An organic radical with 21 nuclei, in a field

An electron spin 1/2 has H = 300 Sᶻ + Σ A S·I (model values, MHz) with 1 × ¹³C (I = 1/2, A = 24), 9 × ¹H (I = 1/2, A = 8), 9 × ²H (I = 1, A = 2) and 2 × ²H (I = 1, A = 1). Bound the lowest energy E at M = Sᶻ + Σ Iᶻ = −13/2, −1/2 and 23/2.

Bounds are rounded outwards (lower ones down, upper ones up), and the pieces' minima and the coefficients in Hψ/ψ are rounded down. Gains and percentages come from the printed bounds.

A star of bonds has no sign problem, so by Perron–Frobenius each group's total spin K is maximal in the lowest state, K = (1/2, 9/2, 9, 2). Give each a piece A S·K + βSᶻ − μm, with m = Sᶻ + Kᶻ. These sum to H − μM if Σβ = 300 + 3μ, and then E ≥ μM + the sum of their minima. Their lower Breit–Rabi levels are −A/4 − μm − ½√(A²(K+½)² + 2Aβm + β²), or AK/2 ± β/2 − μm in the stretched states m = ±(K+½). With μ = 0, β = (144, 112, 34, 10) gives E ≥ −78.994 − 74.994 − 26.351 − 6.087 = −186.426 at every M.

Barta's bound is E ≥ min Hψ/ψ for any ψ > 0, with the off-diagonal elements made negative. View a group as 2K qubits with n up, and take ψ = Π zⁿ. To the diagonal energy, flip-flops add −Σ|A|z(2K − n)/2 with the electron up, and −Σ|A|n/(2z) with it down.

M = −13/2. The basis state Sᶻ = −1/2, Kᶻ = (1/2, 9/2, −9, −2) gives E ≤ −(300 + 24×1/2 + 8×9/2 − 2×9 − 1×2)/2 = −164. With μ = −3 the minima are:
  A = 24, β = 149, at m = 0: −6 − ½√(24² + 149²) ≥ −81.461
  A = 8, β = 118, at m = 4: −2 + 12 − ½√(40² + 7552 + 118²) ≥ −65.954
  A = 2, β = 24, at m = −19/2 (stretched): 9 − 12 − 28.5 ≥ −31.500
  A = 1, β = 0, at m = −5/2 (stretched): 1 + 0 − 7.5 ≥ −6.500
So E ≥ −81.461 − 65.954 − 31.500 − 6.500 + 19.5 = −165.915. With z = (6.08, 6.07, 0.273, 1), Hψ/ψ is at least:
  electron up, Σn = 9: −182.394 + 84.96n₁ + 28.28n₂ + 1.273n₃ + n₄, least at (0, 0, 5, 4): −172.029
  electron down, Σn = 10: −116 − 13.974n₁ − 4.659n₂ − 4.664n₃ − n₄, least at (1, 0, 9, 0): −171.95
So E ≥ −172.029 by Barta. Diagonalizing 159 states certifies [−164.91088, −164.91087], with ⟨Kᶻ⟩ ≈ (0.50, 4.49, −9.00, −2.00).

M = −1/2. The basis state Sᶻ = −1/2, Kᶻ = (1/2, 9/2, −3, −2) gives E ≤ −(300 + 24×1/2 + 8×9/2 − 2×3 − 1×2)/2 = −170. With μ = −1.07 the minima are:
  A = 24, β = 117, at m = 0: −6 − ½√(24² + 117²) ≥ −65.719
  A = 8, β = 84, at m = 4: −2 + 4.28 − ½√(40² + 5376 + 84²) ≥ −56.949
  A = 2, β = 93, at m = −7/2: −0.5 − 3.745 − ½√(19² − 1302 + 93²) ≥ −48.143
  A = 1, β = 2.79, at m = −5/2 (stretched): 1 − 1.395 − 2.675 ≥ −3.070
So E ≥ −65.719 − 56.949 − 48.143 − 3.070 + 0.535 = −173.346. With z = (5.66, 5.66, 5.24, 1), Hψ/ψ is at least:
  electron up, Σn = 15: −252 + 79.92n₁ + 26.64n₂ + 6.24n₃ + n₄, least at (0, 0, 11, 4): −179.36
  electron down, Σn = 16: −116 − 14.121n₁ − 4.707n₂ − 1.191n₃ − n₄, least at (1, 9, 6, 0): −179.63
So E ≥ −179.63 by Barta. Diagonalizing 200 states certifies [−171.1501, −171.1500], with ⟨Kᶻ⟩ ≈ (0.50, 4.48, −2.99, −2.00).

M = 23/2. The basis state Sᶻ = −1/2, Kᶻ = (1/2, 9/2, 9, −2) gives E ≤ −(300 + 24×1/2 + 8×9/2 + 2×9 − 1×2)/2 = −182. With μ = −0.7 the minima are:
  A = 24, β = 142.1, at m = 0: −6 − ½√(24² + 142.1²) ≥ −78.057
  A = 8, β = 110, at m = 4: −2 + 2.8 − ½√(40² + 7040 + 110²) ≥ −71.207
  A = 2, β = 39.5, at m = 15/2: −0.5 + 5.25 − ½√(19² + 1185 + 39.5²) ≥ −23.117
  A = 1, β = 6.3, at m = −5/2 (stretched): 1 − 3.15 − 1.75 ≥ −3.900
So E ≥ −78.057 − 71.207 − 23.117 − 3.900 − 8.05 = −184.331. With z = (9.17, 14.5, 61, 1), Hψ/ψ is at least:
  electron up, Σn = 27: −1616.04 + 122.04n₁ + 62n₂ + 62n₃ + n₄, least at (0, 9, 14, 4): −186.04
  electron down, Σn = 28: −116 − 13.309n₁ − 4.276n₂ − 1.017n₃ − n₄, least at (1, 9, 18, 0): −186.099
So E ≥ −186.099 by Barta. Diagonalizing 60 states certifies [−182.85752, −182.85751], with ⟨Kᶻ⟩ ≈ (0.50, 4.50, 9.00, −2.00).

Each bound's distance from the upper end of E's enclosure, relative to that end's gain below the basis state. The last two bounds optimize a log ψ that is quadratic in the n's:
M | gain | pieces | Barta | quadratic, lower | quadratic, upper
−13/2 | 0.91087 | 110% | 781% | −164.941 (3.3%) | −164.91086 (<0.01%)
−1/2 | 1.15 | 191% | 737% | −171.68 (46%) | −171.1488 (0.10%)
23/2 | 0.85751 | 172% | 378% | −182.872 (1.7%) | −182.85748 (<0.01%)